Weighted Anderson clusters for the spin-(1, 3/2) Heisenberg ladder with unequal diagonals

Each cell n ∈ ℤ has spins aₙ and bₙ of lengths 1 and 3/2 (ħ = 1), and

H = Σₙ [aₙ·aₙ₊₁ + bₙ·bₙ₊₁ + 1.5 aₙ·bₙ + 0.5 aₙ·bₙ₊₁ + 0.75 bₙ·aₙ₊₁].

Bound the ground-state energy per cell, e, by sharing each coupling among its copies in a finite cluster, equally and then optimally.

Gaps come from the printed, rounded bounds.

If the translates of K add up to H, then e is at least K's lowest level. All bounds are verified and rounded outwards. On the consecutive sites a₁, b₁, a₂, b₂ (written a₁…b₂), equal shares give

K = a₁·a₂ + b₁·b₂ + (3/4) (a₁·b₁ + a₂·b₂ + b₁·a₂) + (1/2) a₁·b₂.

For total spin 0, with a₁ + b₁ of length ½, 3/2 or 5/2, the matrix is [[−41/8, −5√2/8, 0], [−5√2/8, −47/10, −9√6/40], [0, −9√6/40, −197/40]]. The lowest sectors of K begin at −5.9473 for total spin 0 (3 multiplets), −5.042 for 1 (7), −3.263 for 2 (8) and −0.597 for 3 (6). So e ≥ −5.948.

On b₁…b₃, equal shares give

K = a₂·a₃ + (1/2) (b₁·b₂ + b₂·b₃ + a₂·b₃) + (3/4) (a₂·b₂ + a₃·b₃) + (3/8) (b₁·a₂ + b₂·a₃).

The lowest sectors of K begin at −5.250 for total spin ½ (15 multiplets), −5.4402 for 3/2 (24), −4.291 for 5/2 (24) and −2.608 for 7/2 (18). So e ≥ −5.441.

The lowest multiplet has ⟨b₁·b₂⟩ = −2.59 and ⟨b₂·b₃⟩ = −2.71; ⟨a₂·b₂⟩ = −1.666 and ⟨a₃·b₃⟩ = −1.712; ⟨b₁·a₂⟩ = 0.73 and ⟨b₂·a₃⟩ = 1.19. To first order, moving part of a positive coupling to a copy with a higher mean raises the level, though the joint optimum need not follow this for every copy. Optimizing and rounding gives

K = a₂·a₃ + 0.4 b₁·b₂ + 0.6 b₂·b₃ + a₂·b₂ + 0.5 a₃·b₃ + 0.5 a₂·b₃ − 0.2 b₁·a₂ + 0.95 b₂·a₃.

The lowest sectors of K begin at −4.884 for total spin ½, −5.268 for 3/2, −5.197 for 5/2 and −4.152 for 7/2. So e ≥ −5.268. This cluster's −5.257 in the table below uses the shares before rounding.

Matrix-product states of bond dimension χ give e ≤ −4.530 (χ = 2), −4.892 (χ = 4), −4.963 (χ = 8), −4.986 (χ = 16), −4.992 (χ = 32) and −4.993 (χ = 48). For 7 of the 9 clusters tried, picked by their results, the table has the lower bound with equal shares, that level's total spin, and the bound with optimized shares. A gap is the distance to −4.993 as a fraction of |e| ≈ 4.993.

cluster | spins | states | equal shares | total spin | gap | optimized | gap | time
a₁…b₂ | 4 | 144 | −5.948 | 0 | 19% | −5.948 | 19% | 0.01 s
b₁…b₃ | 5 | 576 | −5.441 | 3/2 | 9.0% | −5.257 | 5.3% | 0.05 s
a₁…b₃ | 6 | 1728 | −5.342 | ½ | 7.0% | −5.145 | 3.0% | 0.2 s
a₁…a₄ | 7 | 5184 | −5.449 | ½ | 9.1% | −5.125 | 2.6% | 0.5 s
b₁…b₄ | 7 | 6912 | −5.276 | 1 | 5.7% | −5.118 | 2.5% | 0.5 s
a₁…b₄ | 8 | 20736 | −5.289 | 0 | 5.9% | −5.114 | 2.4% | 5 s
b₁…a₅ | 8 | 20736 | −5.228 | 1 | 4.7% | −5.116 | 2.5% | 2 s

So −5.114 ≤ e ≤ −4.993. The lower bound comes from the row a₁…b₄, by a separate certificate that is not printed. Optimized, a₁…b₃ already beats the −5.228 of eight spins with equal shares. On a₁…b₃ optimizing gains 0.197. With the rest kept equal, reweighting aₙ·aₙ₊₁ and bₙ·bₙ₊₁ alone recovers 2% of the unrounded gain; aₙ·bₙ alone, 96%; aₙ·bₙ₊₁ alone, 0.1%; bₙ·aₙ₊₁ alone, 0.1% (separate gains need not add up).

On a₁…b₄, the rounded shares below, listed from left to right, prove e ≥ −5.119. This cluster's −5.114 in the table above uses the shares before rounding. At the optimum, some state of the lowest level gives all copies of a term one mean. The means are uncertified.

term | copies' means at equal shares | new shares | common mean at the optimum | trial state
aₙ·aₙ₊₁ | −1.17, −1.25, −1.26 | 0.27, 0.52, 0.21 | −1.091 | −0.999
bₙ·bₙ₊₁ | −2.87, −2.42, −2.84 | 0.26, 0.51, 0.23 | −2.515 | −2.332
aₙ·bₙ | −2.20, −1.73, −1.72, −2.16 | 0.1, 0.69, 0.69, 0.02 | −2.094 | −2.144
aₙ·bₙ₊₁ | 1.39, 1.25, 1.35 | 0.1, 0.34, 0.06 | 1.307 | 1.277
bₙ·aₙ₊₁ | 1.29, 1.06, 1.32 | 0.24, 0.35, 0.16 | 1.306 | 1.220

With coupling J on bₙ·aₙ₊₁, the cluster b₁…b₃ has these rounded best shares. The upper bounds use χ ≤ 16.

J | equal-share bound | shares of bₙ·bₙ₊₁ | aₙ·bₙ | bₙ·aₙ₊₁ | e ≥ | e ≤
0.375 | −5.866 | 0.35, 0.65 | 1.05, 0.45 | −0.55, 0.925 | −5.737 | −5.465
1.125 | −5.403 | 0.5, 0.5 | 1, 0.5 | 0.25, 0.875 | −5.066 | −4.564
1.5 | −5.806 | 0.56, 0.44 | 1.28, 0.22 | 0.66, 0.84 | −5.631 | −5.166
2.25 | −7.286 | 0.7, 0.3 | 1.5, 0 | 1.2, 1.05 | −7.215 | −6.832